Weighted cluster bounds for the Hubbard model on a two-dimensional net with triangles, hexagons and three sites per cell at n = 11/9

Spin-½ electrons move on an infinite two-dimensional lattice with sites A, B and C in each cell. Each cell's bonds, with the far end's cell offset in brackets, are of four types:
  α: A–B, A–B(1,0)
  β: A–C, A–C(1,0)
  γ: B–C
  δ: C–A(0,1)
Coordination numbers are 5 for A, 3 for B, and 4 for C.

  H = −Σ_bonds t T_ij + Σ_sites U d_i,

with T_ij = Σ_σ (c†_iσ c_jσ + h.c.), n_i = n_i↑ + n_i↓ and d_i = n_i↑ n_i↓. Here t = 1 and U = 1. There are n = 11/9 electrons per site, or 11/3 per cell, and e is the ground-state energy per site. How well do clusters of 2 to 8 sites, and stars, bound e from below?

Bounds are rounded outwards (lower ones down, upper ones up), and levels are rounded down unless marked “about”. Unless stated otherwise, gaps and percentages come from the printed numbers.

Single bonds. Sharing each site's terms equally among its bonds writes H − μ Σ n_i, with μ = 4.4, as a sum of two-site operators h.
  α, 2 per cell (1 = A, 2 = B): h = −T_12 + 0.2 d_1 + (1/3) d_2 − 0.88 n_1 − (22/15) n_2. With N = 0 to 4 electrons the lowest levels are 0, −2.2155, −4.2762, −4.2788 and −4.16.
  β, 2 per cell (1 = A, 2 = C): h = −T_12 + 0.2 d_1 + 0.25 d_2 − 0.88 n_1 − 1.1 n_2. The levels are 0, −1.9961, −3.8792, −3.7487 and −3.51.
  γ, 1 per cell (1 = B, 2 = C): h = −T_12 + (1/3) d_1 + 0.25 d_2 − (22/15) n_1 − 1.1 n_2. The levels are 0, −2.3, −4.4489, −4.5684 and −4.55.
  δ, 1 per cell (1 = C, 2 = A): h = −T_12 + 0.25 d_1 + 0.2 d_2 − 1.1 n_1 − 0.88 n_2. The levels are 0, −1.9961, −3.8792, −3.7487 and −3.51.
A cell has ⟨Σ n_i⟩ = 11/3, so e ≥ [2 × (−4.2788) + 2 × (−3.8792) − 4.5684 − 3.8792 + 4.4 × 11/3]/3 ≥ −2.8768.

Stars. Give each site its own terms, with μ = 1, and half of each of its bonds. Its neighbours then enter through a single orbital 2, with hopping ½√(Σt²).
  A: Σt² = 5 × 1², so h = −√1.25 T_12 + d_1 − n_1, with lowest levels 0, −0.5 − 0.5√6 ≥ −1.7248, −3.0443, −1 − 0.5√5 ≥ −2.1181 and −1 for N = 0 to 4.
  B: Σt² = 3 × 1², so h = −√0.75 T_12 + d_1 − n_1, with lowest levels 0, −1.5, −2.5533, −1 − 0.5√3 ≥ −1.8661 and −1 for N = 0 to 4.
  C: Σt² = 4 × 1², so h = −T_12 + d_1 − n_1, with lowest levels 0, −0.5 − 0.5√5 ≥ −1.6181, −2.8137, −2 and −1 for N = 0 to 4.
So e ≥ [−3.0443 − 2.5533 − 2.8137 + 1 × 11/3]/3 ≥ −1.5816.

Upper bounds come from trial states. Uncorrelated sites, filled at random so as to minimize just the on-site terms, have energy 2/9. A Hartree–Fock state (local spins up to 0.12, a net spin of 0.06 per site) gives e ≤ −1.0648. Separate strips holding 11/12 of the bonds, in matrix-product states of bond dimension 50, give e ≤ −0.9372. A gap is the distance from a lower bound to −1.0648, relative to the energy 2/9 + 1.0648 ≈ 1.2870 gained over the uncorrelated sites.

Anderson's clusters. Averaging a ground state over the lattice's symmetries keeps its energy and gives equivalent terms equal means. So if a cluster operator h has the same total coefficient, for each type of term, as one cell of H − μ Σ n_i, then 3e − (11/3)μ = ⟨h⟩, which is at least the lowest level λ of h over all sectors of particle number and Sᶻ. Each bound has its own best μ, and a cluster's means refer to a mixture of the lowest states of h with the right density. Several clusters (I, II, …) may share h, and then their λ add. In equal sharing, each of them counts once for every symmetric copy that it has per cell. The table gives the lower bound on e when each total is shared equally, and when the shares are optimized. Sites are named by position, so B10 is site B of cell (1,0).
row | sites | shape | bonds | largest sector | equal weights | optimized | gap | seconds
(a) | A00 B00 C00; B00 C00 A01 | triangle; path | 1α 1β 1γ; 1γ 1δ | 9 | −2.1095 | −1.9173 | 66% | 0.2
(b) | A00 B00 C00 A01 | triangle, one dangling site | 1α 1β 1γ 1δ | 36 | −1.7819 | −1.6970 | 49% | 0.1
(c) | A00 A10 B10 C10 A11 | two triangles, one dangling site | 2α 2β 1γ 1δ | 100 | −1.4843 | −1.4622 | 31% | 0.2
(d) | C00 A01 B01 C01 B11 C11 | two triangles, one dangling site | 2α 2β 2γ 1δ | 400 | −1.4002 | −1.3491 | 22% | 0.4
(e) | A00 B00 A10 B10 C10 A11 | two triangles, two dangling sites | 3α 2β 1γ 1δ | 400 | −1.5156 | −1.4271 | 28% | 0.6
(f) | A01 C10 A11 B11 C11 B21 C21 | three triangles, one dangling site | 3α 3β 2γ 1δ | 1225 | −1.3506 | −1.2385 | 13% | 10
(g) | A01 C10 A11 B11 C11 A21 B21 C21 | four triangles, one dangling site | 4α 4β 2γ 1δ | 4900 | −1.3018 | −1.2240 | 12% | 24
With equal weights (e) loses to some smaller cluster. Optimized, (f) with 7 sites beats every equal-weight row.

Number the sites as listed, from 1. Row (a) has bonds α 12, β 13, γ 23 in I and γ 12, δ 23 in II. Its optimized weights, at μ = 2.27, round to
  h on I = −2 T_12 − 2 T_13 − 1.08 T_23 + 1.05 d_1 + d_2 + 0.34 d_3 − 1.69 n_1 − 2.28 n_2 − 0.95 n_3.
  h on II = 0.08 T_12 − T_23 − 0.05 d_3 + 0.66 d_2 − 0.58 n_3 + 0.01 n_1 − 1.32 n_2.
With 0, 1, 2, … electrons the lowest levels are about 0.00, −5.12, −9.94, −10.291, −10.287, −9.06, −7.45 on I; 0.00, −2.02, −3.789, −3.788, −3.787, −3.53, −3.17 on II. The proved minima give e ≥ [−10.2906 − 3.7891 + 2.27 × 11/3]/3 ≥ −1.9188. A separate certificate, not shown, has less rounded coefficients, and its own minima over all particle numbers give −1.9173.

Row (c) has bonds α 13 23, β 14 24, γ 34, δ 45. Its optimized weights, at μ = 2.12, round to
  h = −2(T_13 + T_23)/2 − 2(T_14 + T_24)/2 − T_34 − T_45 + 0.71(d_1 + d_2)/2 + 0.29 d_5 + d_3 + d_4 − 1.06(n_1 + n_2)/2 − 1.06 n_5 − 2.12 n_3 − 2.12 n_4.
The levels are about 0.00, −4.33, −8.40, −9.97, −11.37, −11.85, −12.159, −12.161, −11.95, −10.89, −9.72. The proved minimum gives e ≥ [−12.1607 + 2.12 × 11/3]/3 ≥ −1.4625. A separate certificate with less rounded coefficients gives −1.4622.

Row (d) has bonds α 23 25, β 24 26, γ 34 56, δ 12. Its optimized weights, at μ = 1.39, round to
  h = −2(T_23 + T_25)/2 − 2(T_24 + T_26)/2 − (T_34 + T_56)/2 − T_12 + d_2 + (d_3 + d_5)/2 + 0.67 d_1 + 0.33(d_4 + d_6)/2 − 1.39 n_2 − 1.39(n_3 + n_5)/2 − 0.23 n_1 − 1.16(n_4 + n_6)/2.
The levels are about 0.00, −3.44, −6.61, −7.71, −8.73, −9.110, −9.145, −9.144, −9.143, −8.96, −8.78, −7.18, −5.34. The proved minimum gives e ≥ [−9.1452 + 1.39 × 11/3]/3 ≥ −1.3496. A separate certificate with less rounded coefficients gives −1.3491.

Row (f) has bonds α 14 34 36, β 15 35 37, γ 45 67, δ 23. In its certificate, at μ = 1.6, h is the sum over rows of the coefficient times the average of the operators.
operators | equal share | mean at equal shares (uncertified) | optimized coefficient, rounded
T_ij on α bonds, total −2:
  T_14 | 1/3 | 0.77 | −0.59
  T_34 | 1/3 | 0.61 | −1.01
  T_36 | 1/3 | 0.62 | −0.4
T_ij on β bonds, total −2:
  T_15 | 1/3 | 1.11 | −0.5
  T_35 | 1/3 | 0.61 | −1.02
  T_37 | 1/3 | 0.71 | −0.48
T_ij on γ bonds, total −1:
  T_45 | 1/2 | 0.42 | −1
  T_67 | 1/2 | 0.77 | 0
d_i on A, total 1:
  d_1 | 1/2 | 0.31 | 0
  d_3 | 1/2 | 0.26 | 1
d_i on B, total 1:
  d_4 | 1/2 | 0.28 | 1
  d_6 | 1/2 | 0.46 | 0
d_i on C, total 1:
  d_2 | 1/3 | 0.42 | 0.98
  d_5 | 1/3 | 0.19 | 0.02
  d_7 | 1/3 | 0.34 | 0
n_i on A, total −1.6:
  n_1 | 1/2 | 1.20 | −0.3
  n_3 | 1/2 | 1.04 | −1.3
n_i on B, total −1.6:
  n_4 | 1/2 | 1.24 | −1.6
  n_6 | 1/2 | 1.44 | 0
n_i on C, total −1.6:
  n_2 | 1/3 | 1.32 | −0.74
  n_5 | 1/3 | 1.01 | −0.86
  n_7 | 1/3 | 1.29 | 0
The terms that leave no choice add −T_23.
The levels are about 0.00, −3.58, −6.96, −8.29, −9.43, −9.578, −9.584, −9.586, −9.587, −9.587, −9.587, −9.585, −9.31, −8.09, −6.60. The proved minimum gives e ≥ [−9.5866 + 1.6 × 11/3]/3 ≥ −1.2400. A separate certificate with less rounded coefficients gives −1.2385. Equal weights let ⟨T_15⟩ exceed ⟨T_35⟩ by 0.50, and the optimum brings both to about 0.72.

Reweighting (f) gains 0.1121, or 39% of its gap at equal weights. By the unrounded bounds of separate runs, reweighting only T_ij gives 15% of that gain, only d_i gives 13% and only n_i gives 12%. Reweighting all but T_ij gives 15%, all but d_i gives 77% and all but n_i gives 52%.

The gap 0.1737 of (f) splits among the terms of H by the difference of their uncertified means:
term | coefficient per site | mean in the bound | in the best trial state | part of the gap
T_ij on α bonds | −2/3 | 0.598 | 0.730 | −0.088
T_ij on β bonds | −2/3 | 0.717 | 0.522 | 0.130
T_ij on γ bonds | −1/3 | 0.674 | 0.603 | 0.024
T_ij on δ bonds | −1/3 | 1.369 | 1.193 | 0.059
d_i on A | 1/3 | 0.295 | 0.326 | 0.010
d_i on B | 1/3 | 0.327 | 0.408 | 0.027
d_i on C | 1/3 | 0.337 | 0.372 | 0.012

Result: −1.2240 ≤ e ≤ −1.0648, a gap of 12%. The lower bound comes from row (g), by a separate certificate that is not shown.